Cluster expansion of a lattice gas on the flattened diamond lattice: how to share the energy among clusters

The infinite flattened diamond lattice has sites (0,0,0), (1,1,1), repeated with periods (0,0,4), (2,0,2) and (0,2,2), with metric R² = 7x² + 7y² + z². Each site has an occupation n = 0 or 1, and H = Σ V nᵢnⱼ + Σ W nᵢnⱼnₖ − Σ μ nᵢ, counting each pair once, with couplings labelled by symmetry class. W₁ acts on every image of the triangle (0,0,0), (1,1,1), (0,0,4) (4 per site). W₂ acts on every image of the triangle (0,0,0), (1,1,1), (2,0,2) (4 per site).

class | R² | example | pairs per site
1 | 15 | (0,0,0) to (1,1,1) | 2
2 | 16 | (0,0,0) to (0,0,4) | 1

Bound the ground-state energy per site, E₀, for (V₁, V₂, W₁, W₂, μ) = (6, 6, 1, −3, 17), (6, 5, −2, 1, 16) and (5, −3, 1, 2, 26).

With spatial averages θ = ⟨n⟩, P = ⟨nᵢnⱼ⟩ and T = ⟨nᵢnⱼnₖ⟩, the energy per site is E = 2V₁P₁ + V₂P₂ + 4W₁T₁ + 4W₂T₂ − μθ. If a cluster's energy ε averages to E over its symmetry images, then E₀ ≥ min ε. Equal shares divide each coefficient by the number of such terms in the cluster. Optimized shares, from a linear program, move weight between terms that are congruent under the lattice's symmetries. Consistent marginals also allow differences of congruent products that are not in H, which average to zero too. Every bound is checked exactly on all states. The clusters need not be nested, and a site's letter also stands for its value.

sites | cluster | terms in θ, P₁, P₂, T₁, T₂ | states up to symmetry
7 | a (1,1,−3), b (0,0,0), c (2,2,0), d (1,1,1), e (2,0,2), f (0,2,2), g (1,1,5) | 7, 4, 2, 4, 4 | 42
8 | a (0,0,0), b (1,1,1), c (2,0,2), d (0,2,2), e (1,−1,3), f (−1,1,3), g (0,0,4), k (1,1,5) | 8, 8, 2, 6, 8 | 88
10 | a (2,0,−2), b (1,−1,−1), c (3,1,−1), d (2,−2,0), e (0,0,0), f (4,0,0), g (2,2,0), k (3,−1,1), l (1,1,1), m (2,0,2) | 10, 12, 1, 4, 12 | 186
12 | a (1,−1,−1), b (−1,1,−1), c (0,0,0), d (1,1,1), e (2,0,2), f (0,2,2), g (1,−1,3), k (−1,1,3), l (0,0,4), m (1,1,5), o (2,0,6), p (0,2,6) | 12, 12, 6, 14, 12 | 1120

The 7-site cluster can be checked by hand. The table below lists its states up to symmetry, with their sums of the terms in θ, P₁, P₂, T₁, T₂, and their energies.
For (6, 6, 1, −3, 17), equal shares for (θ, P₁, P₂, T₁, T₂) are (−17/7, 3, 3, 1, −3), which gives ε₁ ≥ −102/7. Adding −(59/42)(a + g) + (169/84)(b + c + e + f) − (110/21)d, which averages to 0, gives ε₁′ ≥ −28/3.
For (6, 5, −2, 1, 16), equal shares are (−16/7, 3, 5/2, −2, 1), which gives ε₂ ≥ −96/7. Adding (16/7)(a + g) + (2/7)(b + c + e + f) − (40/7)d, which averages to 0, gives ε₂′ ≥ −8.
For (5, −3, 1, 2, 26), equal shares are (−26/7, 5/2, −3/2, 1, 2), which gives ε₃ ≥ −156/7. Adding (51/14)(a + g) − (51/7)d, which averages to 0, gives ε₃′ ≥ −15.

abcdefg | sums of its terms | 7ε₁ | 12ε₁′ | 14ε₂ | 2ε₂′ | 14ε₃ | 14ε₃′
0000000 | 0, 0, 0, 0, 0 | 0 | 0 | 0 | 0 | 0 | 0
0000001 | 1, 0, 0, 0, 0 | −17 | −46 | −32 | 0 | −52 | −1
0000010 | 1, 0, 0, 0, 0 | −17 | −5 | −32 | −4 | −52 | −52
0000011 | 2, 0, 0, 0, 0 | −34 | −51 | −64 | −4 | −104 | −53
0000110 | 2, 0, 0, 0, 0 | −34 | −10 | −64 | −8 | −104 | −104
0000111 | 3, 0, 0, 0, 0 | −51 | −56 | −96 | −8 | −156 | −105
0001000 | 1, 0, 0, 0, 0 | −17 | −92 | −32 | −16 | −52 | −154
0001001 | 2, 0, 1, 0, 0 | −13 | −102 | −29 | −11 | −125 | −176
0001010 | 2, 1, 0, 0, 0 | −13 | −61 | −22 | −14 | −69 | −171
0001011 | 3, 1, 1, 1, 0 | −2 | −59 | −47 | −13 | −128 | −179
0001110 | 3, 2, 0, 0, 0 | −9 | −30 | −12 | −12 | −86 | −188
0001111 | 4, 2, 1, 2, 0 | 9 | −16 | −65 | −15 | −131 | −182
0010001 | 2, 0, 0, 0, 0 | −34 | −51 | −64 | −4 | −104 | −53
0010010 | 2, 0, 0, 0, 0 | −34 | −10 | −64 | −8 | −104 | −104
0010011 | 3, 0, 0, 0, 0 | −51 | −56 | −96 | −8 | −156 | −105
0010110 | 3, 0, 0, 0, 0 | −51 | −15 | −96 | −12 | −156 | −156
0010111 | 4, 0, 0, 0, 0 | −68 | −61 | −128 | −12 | −208 | −157
0011001 | 3, 1, 1, 0, 0 | −9 | −71 | −19 | −9 | −142 | −193
0011010 | 3, 2, 0, 0, 1 | −30 | −66 | 2 | −10 | −58 | −160
0011011 | 4, 2, 1, 1, 1 | −19 | −64 | −23 | −9 | −117 | −168
0011110 | 4, 3, 0, 0, 2 | −47 | −71 | 26 | −6 | −47 | −149
0011111 | 5, 3, 1, 2, 2 | −29 | −57 | −27 | −9 | −92 | −143
0110001 | 3, 0, 0, 0, 0 | −51 | −56 | −96 | −8 | −156 | −105
0110011 | 4, 0, 0, 0, 0 | −68 | −61 | −128 | −12 | −208 | −157
0110110 | 4, 0, 0, 0, 0 | −68 | −20 | −128 | −16 | −208 | −208
0110111 | 5, 0, 0, 0, 0 | −85 | −66 | −160 | −16 | −260 | −209
0111001 | 4, 2, 1, 0, 0 | −5 | −40 | −9 | −7 | −159 | −210
0111011 | 5, 3, 1, 1, 2 | −36 | −69 | 1 | −5 | −106 | −157
0111110 | 5, 4, 0, 0, 4 | −85 | −112 | 64 | 0 | −8 | −110
0111111 | 6, 4, 1, 2, 4 | −67 | −98 | 11 | −3 | −53 | −104
1000001 | 2, 0, 0, 0, 0 | −34 | −92 | −64 | 0 | −104 | −2
1000011 | 3, 0, 0, 0, 0 | −51 | −97 | −96 | −4 | −156 | −54
1000111 | 4, 0, 0, 0, 0 | −68 | −102 | −128 | −8 | −208 | −106
1001001 | 3, 0, 2, 0, 0 | −9 | −112 | −26 | −6 | −198 | −198
1001011 | 4, 1, 2, 1, 0 | 2 | −69 | −44 | −8 | −201 | −201
1001111 | 5, 2, 2, 2, 0 | 13 | −26 | −62 | −10 | −204 | −204
1010011 | 4, 0, 0, 0, 0 | −68 | −102 | −128 | −8 | −208 | −106
1010111 | 5, 0, 0, 0, 0 | −85 | −107 | −160 | −12 | −260 | −158
1011011 | 5, 2, 2, 2, 1 | −8 | −62 | −48 | −8 | −176 | −176
1011111 | 6, 3, 2, 3, 2 | −18 | −55 | −52 | −8 | −151 | −151
1110111 | 6, 0, 0, 0, 0 | −102 | −112 | −192 | −16 | −312 | −210
1111111 | 7, 4, 2, 4, 4 | −49 | −84 | −42 | −6 | −98 | −98

For (6, 6, 1, −3, 17), take vacancies only where z ≡ 0, 1, 3, 8 mod 10 (10-site cell, space group Imma). Its moments (θ, P₁, P₂, T₁, T₂) are (3/5, 3/10, 1/5, 1/10, 1/5), so E₀ ≤ −37/5. The table gives a lowest state of each cluster under equal shares, and its lower bounds. Gaps, in brackets, are relative to the ordering energy (a uniformly random configuration’s energy minus this one’s), −5 + 37/5 = 12/5. An entry “same” repeats the bound to its left.

sites | lowest state | equal | optimized | marginals
7 | 1110111 | −102/7 (299%) | −28/3 (81%) | same
8 | 00111111 | −45/4 (160%) | −107/14 (10%) | −37/5
10 | 0111111111 | −133/10 (246%) | −39/5 (17%) | −37/5
12 | 110100001011 | −17/2 (46%) | −37/5 | same

So E₀ = −37/5. On 7 sites equal shares pick 1110111, which, averaged over the cluster's symmetries, gives ⟨d⟩ = 0 but ⟨a⟩ = 1, although these are congruent. On 8 sites optimized shares still allow 00011011 (1/7), 00011111 (1/7), 00110111 (1/7), 01000010 (1/7), 01010110 (1/7) and 10001101 (2/7), which give ⟨ace⟩ = 1/14 but ⟨abe⟩ = 1/7.

For (6, 5, −2, 1, 16), take vacancies only where z ≡ 0 mod 3 (6-site cell, space group I4₁/amd). Its moments are (2/3, 1/3, 1/3, 1/3, 0), so E₀ ≤ −23/3. Gaps, in brackets, are relative to the ordering energy, −17/4 + 23/3 = 41/12. Consistent marginals gain nothing over optimized shares on these clusters.

sites | lowest state | equal | optimized
7 | 1110111 | −96/7 (177%) | −8 (9.8%)
8 | 10111101 | −9 (39%) | −23/3
10 | 1110000111 | −43/5 (27%) | −23/3
12 | 111011110111 | −60/7 (26%) | −23/3

So E₀ = −23/3.

For (5, −3, 1, 2, 26), take particles only where x ≡ 0 mod 2 (2-site cell, space group I-4m2). Its moments are (1/2, 0, 1/2, 0, 0), so E₀ ≤ −29/2. Gaps, in brackets, are relative to the ordering energy, −39/4 + 29/2 = 19/4. Consistent marginals gain nothing over optimized shares on these clusters.

sites | lowest state | equal | optimized
7 | 1110111 | −156/7 (164%) | −15 (11%)
8 | 10111101 | −17 (53%) | −29/2
10 | 1001111001 | −93/5 (86%) | −29/2
12 | 110100110111 | −103/6 (56%) | −29/2

So E₀ = −29/2.

The linear programs for the two largest clusters took 0.08 s on 10 sites and 0.5 s on 12 sites.